Glauber dynamics of a soft Widom–Rowlinson mixture on the rectangular lattice

Every site of the rectangular lattice (each site has 2 horizontal bonds and 2 vertical bonds) has a particle A or B, or none (0). A configuration's weight has a factor 1/3 per horizontal bond that joins A to B, 0 per vertical bond that joins A to B and 1/3 per particle. At rate 1 each site is redrawn given the rest. Bound the generator's least nonzero decay rate Δ, for all large periodic systems whose sides are multiples of 6 cells.

All bounds and ranges are rounded outwards (lower limits down, upper ones up). The percentage width comes from the printed bounds.

Dobrushin's bound. A one-site difference between two coupled copies heals at rate 1. It spreads to a neighbour no faster than its influence, the total variation by which it changes that neighbour's law. So Δ ≥ 1 − Σ influence. Throughout, outside neighbours are treated as independent, even if shared or adjacent, which only adds cases. A site's law, as one neighbour (the partner) changes, with one row for each value of its odds, up to symmetry:
other neighbours | odds A:0:B without the partner | odds if the partner is A, 0, B | influence
horizontal bond:
horizontal A, vertical AB | 0:1:0 | 0:1:0, 0:1:0, 0:1:0 | 0
horizontal 0, vertical 00 | 1:3:1 | 3:9:1, 1:3:1, 1:9:3 | 2/13
horizontal A, vertical AA | 1:3:0 | 1:3:0, 1:3:0, 1:9:0 | 3/20
horizontal A, vertical 0B | 0:9:1 | 0:27:1, 0:9:1, 0:9:1 | 9/140
horizontal A, vertical 00 | 3:9:1 | 9:27:1, 3:9:1, 1:9:1 | 62/407
vertical bond:
horizontal A0, vertical B | 0:9:1 | 0:1:0, 0:9:1, 0:9:1 | 1/10
horizontal AB, vertical 0 | 1:9:1 | 1:9:0, 1:9:1, 0:9:1 | 1/10
horizontal 00, vertical 0 | 1:3:1 | 1:3:0, 1:3:1, 0:3:1 | 1/4
horizontal AA, vertical A | 1:3:0 | 1:3:0, 1:3:0, 0:1:0 | 1/4
horizontal A0, vertical 0 | 3:9:1 | 1:3:0, 3:9:1, 0:9:1 | 1/4
horizontal AA, vertical B | 0:27:1 | 0:1:0, 0:27:1, 0:27:1 | 1/28
horizontal AA, vertical 0 | 9:27:1 | 1:3:0, 9:27:1, 0:27:1 | 1/4
Here 1 − (2·2/13 + 2·1/4) gives Δ ≥ 5/26.

Pairs. Minus the generator is a sum H of projectors hₓ = 1 − (conditional average over site x), which commute unless adjacent, so H² ≥ H + Σ{h,h′} over bonds. Also {h,h′} ≥ −c(h + h′), with c the two sites' maximal correlation given the rest. The largest distinct values:
bond | their odds without each other | joint weights | c²
horizontal | 1:3:1, 1:3:1 | [[3,9,1], [9,27,9], [1,9,3]] | 4/169
vertical | 1:3:0, 0:3:1 | [[0,1,0], [0,3,1], [0,0,0]] | 1²/(1·4·4·1) = 1/16
So the largest c on each bond equals the largest influence, and this gains nothing on Dobrushin.

The coefficient of h may depend on the other sites, which h leaves alone. An exact check shows {h,h′} + ah + a′h′ ≥ 0 with these a, listed by the site's odds without its partner, for partner A, 0, B (a dash where h vanishes):
vertical bond: 1:3:0 → 0.31, 0.26, –; 9:27:1 → 0.36, 0.36, −0.6; 3:9:1 → 0.36, 0.23, −0.19; 1:9:0 → −0.03, 0.14, –; 1:9:1 → 0.15, 0.1, 0.15; 1:3:1 → 0.36, 0.23, 0.36; 1:9:3 → −0.19, 0.23, 0.36; 1:27:0 → −0.23, 0.14, –; 1:27:9 → −0.6, 0.36, 0.36; 0:27:1 → –, 0.14, −0.23; 0:9:1 → –, 0.14, −0.03; 0:3:1 → –, 0.26, 0.31
horizontal bond: 1:3:0 → 0.08, 0.08, 0.72; 3:9:1 → 0.02, 0.14, 0.29; 1:3:1 → 0.17, 0.15, 0.17; 1:9:0 → −0.22, 0.11, 0.62; 1:9:3 → 0.29, 0.14, 0.02; 0:9:1 → 0.62, 0.11, −0.22; 0:3:1 → 0.72, 0.08, 0.08
Over its bonds, a site's a add up, in some of the tightest cases, to 0.26 + 0.36 + 0.08 + 0.08 = 0.78 amid horizontal A0, vertical A0; 2·0.23 + 0.14 + 0.17 = 0.77 amid horizontal A0, vertical 00; 2·0.1 + 0.29 + 0.29 = 0.78 amid horizontal AB, vertical 00; 0.15 + 0.14 − 0.22 + 0.72 = 0.79 amid horizontal AB, vertical 0B; 0.26 + 0.36 + 2·0.08 = 0.78 amid horizontal 00, vertical A0; 2·0.23 + 2·0.15 = 0.76 amid horizontal 00, vertical 00; 0.36 + 0.26 + 2·0.08 = 0.78 amid horizontal 00, vertical 0B; 2·0.23 + 0.14 + 0.17 = 0.77 amid horizontal 0B, vertical 00. The largest possible sum is 0.79, so Δ ≥ 0.21.

Clusters. A semidefinite program shares the products in H² among the bonds and the connected sets of k sites, so that each set's Σb{h,h′} + Σah is ≥ 0 for every boundary. Then Δ ≥ 1 − Σa, summed over the sets that contain a site.
k | shapes | boundary cases | Δ ≥ (each a constant) | Δ ≥ (each a depends on the neighbours) | unknowns in the latter | seconds
2 | 2 | 113 | 0.192 | 0.246 | 51 | 0.1
3 | 3 | 1396 | 0.271 | 0.327 | 259 | 6
Without the positive products of non-neighbours, k = 3 gives 0.273.

Upper bound. Δ ≤ ⟨H²⟩/⟨H⟩ for any test function. Take Σεₓuₓ, with u = 1, 0, −1 on A, 0, B and ε of one sign. With dₓ = hₓuₓ, the ratio is 1 + 2Σ_bonds Re(ε*ε′)⟨dd′⟩/Σ_sites |ε|²⟨d²⟩. Each average lies between its extremes over all boundary conditions of a surrounding patch:
patch | ⟨d²⟩ | ⟨dd′⟩ horizontal | ⟨dd′⟩ vertical | Δ ≤
8 sites (0.05 s) | 0.217 to 0.327 | −0.0467 to −0.0199 | −0.0722 to −0.0359 | 0.659
10 sites (0.08 s) | 0.219 to 0.293 | −0.04 to −0.0202 | −0.0618 to −0.0364 | 0.614
12 sites (0.3 s) | 0.219 to 0.273 | −0.0352 to −0.0205 | −0.0537 to −0.0369 | 0.580
Per cell, the last is 1 + (−2·0.0205 − 2·0.0369)/(0.273). So 0.327 ≤ Δ ≤ 0.580, a width of 44% of the upper bound.